TE gap above band 1 of a hexagonal photonic crystal of round holes, with plane group p3

Light in the plane of an infinite crystal obeys −∇·(∇H/ε) = (2πν)² H, for the field perpendicular to the plane, where ν is 1 over the vacuum wavelength. The cell is spanned by two unit vectors 120° apart. With centres in fractional coordinates, ε = 1 in discs of radius 0.21 centred at (0.45, 0.4), (0.6, 0.05) and (0.95, 0.55); and ε = 16 elsewhere. Bound max ν₁(k) and min ν₂(k) over the Brillouin zone.

Bounds, including that on |k|, are rounded outwards (lower ones down, upper ones up). So are the percentages that bound gap/midgap, which come from the printed bounds on ν.

Wave vectors are listed in the reciprocal basis, so exp(2πi G·r) is periodic for integers G = (h, j), and |G|² = (4/3)[h² + hj + j²]. The discs fill f = 3×π×0.21²/(√3/2) ≈ 0.4799 of the cell. So 1/ε has mean 0.5124 and Fourier coefficients (15/16) × f F S, where F = 2J₁(x)/x at x = 2π|G| × radius, and S is the mean of exp(−2πi G·r) over the centres. These are the first few, with each entry calculated from unrounded values:

G | G² | x | F | S | coefficient
(1, 0) | 4/3 | 1.52 | 0.737 | −0.270 + 0.196i | −0.0894 + 0.0649i
(1, 1) | 4 | 2.64 | 0.348 | −0.333 + 0.539i | −0.0523 + 0.0846i
(2, 0) | 16/3 | 3.05 | 0.211 | 0.642 + 0.075i | 0.0609 + 0.0071i
(1, 2) | 28/3 | 4.03 | −0.039 | 0.214 − 0.119i | −0.0037 + 0.0021i
(2, 1) | 28/3 | 4.03 | −0.039 | −0.420 − 0.753i | 0.0073 + 0.0131i
(3, 0) | 12 | 4.57 | −0.109 | 0.103 + 0.317i | −0.0051 − 0.0156i
(2, 2) | 16 | 5.28 | −0.131 | 0.127 | −0.0075

Write [g] for a function's matrix in the kept plane waves. Ritz's method, with [1/ε], gives upper bounds. By Cauchy–Schwarz, multiplication by a positive g is at least the operator that is [1/g]⁻¹ on those waves and 0 on the rest. Apply that to g = 1/ε − 1/c, with a constant c > 16. The omitted waves then decouple and see ε = c. So replacing [1/ε] by 1/c + [1/g]⁻¹ gives lower bounds, so long as each omitted wave has |k + G|² ≥ cν².

For example, at k = (1/2, 0) keep the two waves with |k + G|² = 1/3, the next having 1. The better standing wave puts 0.4799 − 0.1178 of its squared gradient in the discs, so ν₁² ≤ (1/3)×(0.3621/1 + 0.6379/16), or ν₁ ≤ 0.367. For ν = 0.164, c ≈ 37.18, and the replacement's smaller eigenvalue is 1/c + 1/(0.3621×1.0276 + 0.6379×28.087) ≈ 0.08157, at least ν²/|k|² ≈ 0.08069. So ν₁ ≥ 0.164 there.

Symmetry and time reversal leave 1/6 of the zone, a triangle with corners Γ = (0, 0), K′ = (2/3, −1/3) and K = (1/3, 1/3). There |k| ≤ 0.6667, so c = (least omitted |G| − 0.6667)²/0.41², rounded down, serves up to ν = 0.41. The usual inverse rule, [ε]⁻¹, is the limit c → ∞, which has no such guarantee. Where a coarse search puts the edges:

waves | next G² | c | ν₁ at K′ | ν₂ at M = (1/2, 0) | ν₂ by the inverse rule | time
19 | 28/3 | 33.9 | [0.205, 0.327] | [0.233, 0.406] | 0.258 | 6 ms
61 | 76/3 | 113 | [0.216, 0.252] | [0.266, 0.349] | 0.271 | 14 ms
199 | 76 | 385 | [0.217, 0.232] | [0.273, 0.327] | 0.274 | 0.1 s
595 | 676/3 | 1224 | [0.2180, 0.2253] | [0.275, 0.313] | 0.275 | 1.9 s

With 595 waves, the symmetry points and corners have:

k | vacuum ν² | ν₁ | ν₂
Γ | 0, 4/3 (×6) | [0.000, 0.001] | [0.383, 0.397]
M = (1/2, 0) | 1/3 (×2) | [0.195, 0.204] | [0.275, 0.313]
K′ | 4/9 (×3) | [0.218, 0.226] | [0.290, 0.318]

The quadratic form is convex in k. So on a triangle, the top Ritz value in the centre's lowest state is greatest at a corner, and bounds ν₁ from above. Five triangles give ν₁ ≤ 0.318:

corners | its ν there
Γ, (1/3, −1/6), (1/6, 1/6) | 0.112, 0.182, 0.182
(1/6, 1/6), (1/3, −1/6), (1/3, 1/12) | 0.168, 0.187, 0.196
(1/6, 1/6), (1/3, 1/12), K | 0.181, 0.196, 0.288
(1/3, −1/6), (1/2, 0), K | 0.255, 0.229, 0.318
(1/3, −1/6), K′, (1/2, 0) | 0.212, 0.280, 0.252

For ν₂, take the lower-bound form, replace it by its tangent in k at the centre, and add a large penalty, of rank one, on its own lowest state there. The least eigenvalue is then at most ν₂², and concave in k, so it's least at a corner. Five triangles give ν₂ ≥ 0.188:

corners | its ν there
Γ, (1/3, −1/6), (1/6, 1/6) | 0.375, 0.314, 0.315
(1/6, 1/6), (1/3, −1/6), (1/3, 1/12) | 0.325, 0.314, 0.292
(1/6, 1/6), (1/3, 1/12), K | 0.324, 0.295, 0.241
(1/3, −1/6), (1/2, 0), K | 0.283, 0.258, 0.188
(1/3, −1/6), K′, (1/2, 0) | 0.313, 0.250, 0.241

Now bisect the worst cell repeatedly, each half keeping its parent's bound if that is better.

triangles | max ν₁ ≤ | min ν₂ ≥ | gap/midgap ≥ | time
1 + 1 | 0.359 | no bound | not proved | 1.1 s
5 + 5 | 0.318 | 0.188 | not proved | 9.6 s
20 + 20 | 0.236 | 0.269 | 13.0% | 33 s
80 + 80 | 0.226 | 0.275 | 19.5% | 110 s

So 0.226 < ν < 0.275 has no TE mode. Conversely ν₁ ≥ 0.218 at K′ and ν₂ ≤ 0.313 at M = (1/2, 0), which encloses both edges and limits the ratio to 35.8%. Before rounding, the cutoff's uncertainty in those two levels makes up nearly all of the enclosures' combined width. Those two Ritz states hold 91% and 60% of their electric energy where ε = 16.

TM modes fill this gap: band 2 runs from below 0.205 at M = (1/2, 0) to above 0.317 at Γ.

With 301 waves and other sizes:

radius | max ν₁ | min ν₂
0.18 | [0.201, 0.208] | [0.219, 0.241]
0.2 | [0.211, 0.221] | [0.250, 0.295]
0.22 | [0.225, 0.239] | [0.307, 0.345]

Raising ε anywhere lowers every frequency, so 0.239 < ν < 0.25 stays free of TE modes even if each radius errs independently by up to 0.01.